Can the atom K⁺K⁻ bind an electron?

With rounded mass ratios and Coulomb forces alone, (K⁺, K⁻, e⁻) has masses 966, 966 and 1 and charges 1, −1 and −1. In the 3D continuum (ħ = 1),
H = p₁²/1932 + p₂²/1932 + p₃²/2 − 1/r₁₂ − 1/r₁₃ + 1/r₂₃.
E is the bottom of the spectrum at zero total momentum, with no exchange symmetry imposed.

Bounds within the proof are rounded outwards (lower ones down, upper ones up), with their coefficients rounded in the safe direction. The percentage comes from the printed numbers.

1. Splitting off the atom. The atom's reduced mass is at least 483, so its ground state φ lies at least 181.125 below its other states. Particle 3, at R from the atom's centre of mass, has a reduced mass M < 1 and feels W = 1/r₂₃ − 1/r₁₃. Write ψ = φ·f(R) + χ, with χ orthogonal to φ at each R. The energy above the atom is then χ's part, f's part and their cross term. Without the repulsion, particle 3's kinetic energy and attraction are at least the hydrogenic −M/2. So χ's part is at least 180.625‖χ‖².

2. The static potential. In φ, particles 1 and 2 form clouds e^(−1932r) and e^(−1932r) about the centre of mass, so W averages to zero.

3. The coupling. With t = r/R, R²/|R − r|² averages over directions to Σ t^(2ℓ)/(2ℓ + 1) for t < 1, and to Σ t^(−2ℓ−2)/(2ℓ + 1) for t > 1. The ℓ = 0 term is at most 1, and the rest integrate over ln r to Σ 1/(2ℓ(ℓ + 1)) = 1/2. A cloud e^(−2x) has the weight 4x³e^(−2x) ≤ 13.5e^(−3) < 0.68 per unit of ln r. So each term of W has a mean square below (1 + 0.68/2)/R², and, as their signs differ, ⟨W²⟩ < 2.68/R². Using up χ's margin, 2|⟨χ|W|φf⟩| ≤ 180.625‖χ‖² + 0.0149∫f²/R², since 2.68/180.625 ≤ 0.0149.

4. Hardy's inequality. The kinetic energy of f is at least ∫f²/(8R²), and 0.0149 < 1/8. So no state lies below the atom, while spreading f out approaches it.

Result: E is exactly the atom's energy, −966·966/(2·1932) = −241.5, so nothing binds. The proof uses 11.9% of Hardy's term. It would still work for a third particle of mass 8.2, as 2.68/(181.125 − 8.2/2) ≤ 1/(8·8.2).